A two-dimensional donor in a disc with a magnetic field: hypervirial bounds

In effective atomic units, H = ½(−i∇ + A)² − 1/r acts in the 2D continuum region r < 12, with ψ = 0 at r = 12. The vector potential A_φ = 0.025r describes a uniform field B = 0.05. States go as e^(imφ). Use moments of the density to locate E, the lowest level with m = −3, and its force on the wall at r = R = 12, meaning −∂E/∂R at fixed potential. Levels are counted within that sector.

Bounds, including intermediate ones, are rounded outwards (lower ones down, upper ones up), and the e at which the search starts is rounded down. Gaps come from the printed numbers.

Here ½(m/r + A_φ)² = 4.5/r² − 0.075 + 0.0003125r². With r = 12x and e = 288E, u = √r × (radial function) obeys −u″ + Qu = eu, where Q = (35/4)/x² − 24/x − 108/5 + (324/25)x². Let ∫u² dx = 1 and w = u′(1)². For g(0) = 0, the commutator with g∂ + ∂g gives ⟨Dg⟩ = g(1)w, where Dg = ½g‴ + 2(e − Q)g′ − Q′g. So
  g = x: w = 2e + 24⟨1/x⟩ + 216/5 − (1296/25)⟨x²⟩
  g = x²: w = 4e⟨x⟩ − (35/2)⟨1/x⟩ + 72 + (432/5)⟨x⟩ − (1944/25)⟨x³⟩
  g = x³: w = 6e⟨x²⟩ − 32 + 120⟨x⟩ + (648/5)⟨x²⟩ − (2592/25)⟨x⁴⟩
  g = x⁴: w = 8e⟨x³⟩ − (81/2)⟨x⟩ + 168⟨x²⟩ + (864/5)⟨x³⟩ − (648/5)⟨x⁵⟩
  g = x⁵: w = 10e⟨x⁴⟩ − 40⟨x²⟩ + 216⟨x³⟩ + 216⟨x⁴⟩ − (3888/25)⟨x⁶⟩
  g = x⁶: w = 12e⟨x⁵⟩ − (55/2)⟨x³⟩ + 264⟨x⁴⟩ + (1296/5)⟨x⁵⟩ − (4536/25)⟨x⁷⟩
  g = x⁷: w = 14e⟨x⁶⟩ + 312⟨x⁵⟩ + (1512/5)⟨x⁶⟩ − (5184/25)⟨x⁸⟩
  g = x⁸: w = 16e⟨x⁷⟩ + (91/2)⟨x⁵⟩ + 360⟨x⁶⟩ + (1728/5)⟨x⁷⟩ − (5832/25)⟨x⁹⟩
If Dg > 0 inside and g(1) ≤ 0, the two sides have opposite signs, so no level has that e. Dg is linear in e, so checking two energies excludes all between. The windows below are placed knowing the levels, from local-energy bounds.

The terms −0.075 + 0.0003125r² are at least −0.075. Removing the wall at r = 12 lowers every level, to the Coulomb level n = 3 + 1/2 = 7/2, so E ≥ −1²/(2·3.5²) − 0.075 ≥ −0.1159. The search therefore starts at e = −34.

g = 6x − 13x² + 7x³ has g(1) = 0 and
  x·Dg = e(12x − 52x² + 42x³) + 743/2 − (4504/5)x − (1416/5)x² + (14904/25)x³ + (25272/25)x⁴ − (18144/25)x⁵.
At e = −34 that is 743/2 − (6544/5)x + (7424/5)x² − (20796/25)x³ + (25272/25)x⁴ − (18144/25)x⁵, which stays above 0.77 on 0 < x < 1, coming closest near x = 1.
At e = −29 that is 743/2 − (6244/5)x + (6124/5)x² − (15546/25)x³ + (25272/25)x⁴ − (18144/25)x⁵, which stays above 2.5 on 0 < x < 1, coming closest near x = 0.64.
This excludes −34 ≤ e ≤ −29.

g = x + x² + 2x³ − 21x⁴ + 25x⁵ − 8x⁶ has g(1) = 0 and
  x·Dg = e(2x + 4x² + 12x³ − 168x⁴ + 250x⁵ − 96x⁶) + 13/2 + (256/5)x + (11769/10)x² − (108016/25)x³ + (47836/25)x⁴ + (77016/25)x⁵ + 648x⁶ − 3888x⁷ + (36288/25)x⁸.
At e = −29 that is 13/2 − (34/5)x + (10609/10)x² − (116716/25)x³ + (169636/25)x⁴ − (104234/25)x⁵ + 3432x⁶ − 3888x⁷ + (36288/25)x⁸, which stays above 3.5 on 0 < x < 1, coming closest near x = 1.
At e = −25 that is 13/2 + (6/5)x + (10769/10)x² − (115516/25)x³ + (152836/25)x⁴ − (79234/25)x⁵ + 3048x⁶ − 3888x⁷ + (36288/25)x⁸, which stays above 0.41 on 0 < x < 1, coming closest near x = 0.59.
This excludes −29 ≤ e ≤ −25.

g = x − 22x² + 213x³ − 1098x⁴ + 3071x⁵ − 4820x⁶ + 4255x⁷ − 1977x⁸ + 377x⁹ has g(1) = 0 and
  x·Dg = e(2x − 88x² + 1278x³ − 8784x⁴ + 30710x⁵ − 57840x⁶ + 59570x⁷ − 31632x⁸ + 6786x⁹) + 409 − (41784/5)x + (340641/5)x² − (6993776/25)x³ + (15196558/25)x⁴ − (15780696/25)x⁵ + (1305633/10)x⁶ + (3490352/25)x⁷ + (1725528/5)x⁸ − (3678696/5)x⁹ + (11529864/25)x¹⁰ − (488592/5)x¹¹.
At e = −4 that is 409 − (41824/5)x + (342401/5)x² − (7121576/25)x³ + (16074958/25)x⁴ − (18851696/25)x⁵ + (3619233/10)x⁶ − (2466648/25)x⁷ + (2358168/5)x⁸ − (3814416/5)x⁹ + (11529864/25)x¹⁰ − (488592/5)x¹¹, which stays above 0.086 on 0 < x < 1, coming closest near x = 0.64.
At e = 5 that is 409 − (41734/5)x + (338441/5)x² − (6834026/25)x³ + (14098558/25)x⁴ − (11941946/25)x⁵ − (1586367/10)x⁶ + (10936602/25)x⁷ + (934728/5)x⁸ − (3509046/5)x⁹ + (11529864/25)x¹⁰ − (488592/5)x¹¹, which stays above 0.41 on 0 < x < 1, coming closest near x = 0.39.
This excludes −4 ≤ e ≤ 5.

Local-energy bounds show that the lowest level is the only one between e = −25 and −4, with the next Δ ≈ 45.9 higher. For each degree of g, linear programs extend chains of excluded windows inwards from those two values until the steps become small, each aimed part of the way to the known level and checked exactly. On what is left, any g with g(1) = 1 puts w between the extremes of Dg.
degree | new windows | e ≥ | e ≤ | gap/Δ | w ≥ | w ≤ | seconds
4 | 0 | −25 | −4 | 0.46 | 8 | 61 | 0.06
6 | 1 | −24 | −4 | 0.44 | 18 | 61 | 0.1
8 | 12 | −17.1 | −9.1 | 0.17 | 32 | 49 | 0.3
10 | 14 | −15.89 | −15.18 | 0.015 | 34.8 | 36.3 | 0.5
12 | 14 | −15.393 | −15.358 | 7.6e-4 | 35.836 | 35.907 | 0.6
14 | 14 | −15.3818 | −15.3799 | 4.1e-5 | 35.8589 | 35.8627 | 0.7
The best of these give −0.0534091 ≤ E ≤ −0.0534024, and the force w/(2R³) = w/3456 lies between 0.0103758 and 0.0103770.

The eigenfunction has e ≈ −15.38, ⟨1/x⟩ ≈ 1.795, ⟨x⟩ ≈ 0.5983 and ⟨x²⟩ ≈ 0.3793 (uncertified), so the first relation reads w ≈ −30.76 + 43.08 + 43.20 − 19.66 ≈ 35.9.